The saturation field of the spin-(1, 2) Heisenberg chain with single-ion anisotropy and biquadratic exchange

Each cell n ∈ ℤ has spins aₙ and bₙ of lengths 1 and 2 (ħ = 1), and

H = H₀ − h Sᶻ_total, with H₀ = Σₙ [aₙ·bₙ + bₙ·aₙ₊₁ − 0.25 [(aᶻₙ)² + (bᶻₙ)²] − 0.1 [(aₙ·bₙ)² + (bₙ·aₙ₊₁)²]].

Bracket h_sat, the least h at which the polarized state is a ground state.

Bounds and percentage ranges are rounded outwards (lower ends down, upper ends up), but values after ≈ are rounded to the nearest. Excesses come from the printed numbers.

The polarized state has ⟨H₀⟩ = 2 × 2 − 0.25 × 1 − 0.25 × 4 − 2 × 0.1 × 4 = 1.95 per cell. A magnon (one spin lowered by a step) of momentum k costs an eigenvalue of h + T, where the Hermitian matrix T has

T_aa = −3.35, T_bb = −1.05, T_ab = 0.9√2 (1 + e^(−ik)).

With u = cos k, det(h + T) = h² − 4.4h − 3.24u + 0.2775. This is h² − 4.4h − 2.9625 at k = 0 and (h − 3.35)(h − 1.05) at k = π. Over all k, the largest root in h occurs at k = 0. Below it a magnon lowers the energy, so h_sat ≥ h₁ = (44 + √3121)/20 ≈ 4.99330.

N magnons that change H₀ by E prove h_sat ≥ −E/N. A site named twice is lowered twice. On Bloch sums of the magnon pairs a₁a₁, a₁b₁, a₁a₂ and b₁a₂ with momentum 0, H₀ changes by [[−8.4, 1.2√2, 0, 1.2√2], [1.2√2, −3.8, 0.9√2, 0], [0, 0.9√2, −6.7, 0.9√2], [1.2√2, 0, 0.9√2, −3.8]], with lowest level at most −9.6220, so h_sat ≥ 4.8110, not yet above h₁. Each row below limits the span from the first magnon to the last, in sites ordered a₁, b₁, a₂, …, which cramps the larger N.

N | greatest span | states | momentum | mean span | h_sat ≥ | above h₁?
2 | 48 | 98 | 0 | 1.1 | 5.1188 | yes
3 | 24 | 649 | 0 | 7.7 | 5.0831 | yes
4 | 12 | 885 | 0 | 7.1 | 5.0951 | yes
5 | 8 | 872 | 0 | 6.0 | 4.9727 | no
6 | 6 | 662 | 0 | 4.7 | 4.7699 | no

The two magnons favour a₁a₁ (44%), a₁a₂ (13%) and a₁b₁ (11%), with the rest spread over other configurations.

From above, H is the sum of the translates of

K = a₁·b₁ + b₁·a₂ − (1/8) [(aᶻ₁)² + (aᶻ₂)²] − (1/4) (bᶻ₁)² − (1/10) [(a₁·b₁)² + (b₁·a₂)²] − h[(1/2) (aᶻ₁ + aᶻ₂) + bᶻ₁],

whose polarized state lies below all its states with 1, 2, 3 and 4 magnons beyond h ≈ 4.993, 5.2315, 4.889 and 4.679 respectively (no larger number needs more than the highest of these), so h_sat ≤ 5.232. Longer runs of sites, and added terms that cancel between translates, give these upper bounds:

best cluster tried of each length | equal shares | best terms added | excess over 5.1188 | time
a₁b₁a₂ | 5.232 | 5.232 | 2.2% | 0.09 s
a₁…b₂ | 7.382 | 5.207 | 1.7% | 0.3 s
a₁…a₃ | 6.984 | 5.174 | 1.1% | 0.9 s

So 5.1188 ≤ h_sat ≤ 5.174, which exceeds h₁ by 2.5 to 3.7%. The lower bound comes from the row with N = 2 and greatest span 48, and the upper from the row a₁…a₃, by separate certificates that are not printed.

With coupling g on (aₙ·bₙ)² + (bₙ·aₙ₊₁)², and 2, 3 and 4 magnons kept within spans of only 32, 16 and 10 sites, which can understate or hide their binding:

g | h₁ | reached at | from 2 to 4 magnons | best upper bound on a₁…a₃
−0.05 | (47 + 2√866)/20 ≈ 5.2928 | k = 0 | not needed | 5.2928
−0.15 | (41 + 2√699)/20 ≈ 4.6939 | k = 0 | 5.2050 (N = 2) | 5.2481
−0.2 | (38 + √2489)/20 ≈ 4.3945 | k = 0 | 5.3467 (N = 2) | 5.3741
−0.3 | (32 + √1929)/20 ≈ 3.7960 | k = 0 | 5.6814 (N = 2) | 5.6928
−0.4 | (26 + √1441)/20 ≈ 3.1980 | k = 0 | 6.0433 (N = 2) | 6.0482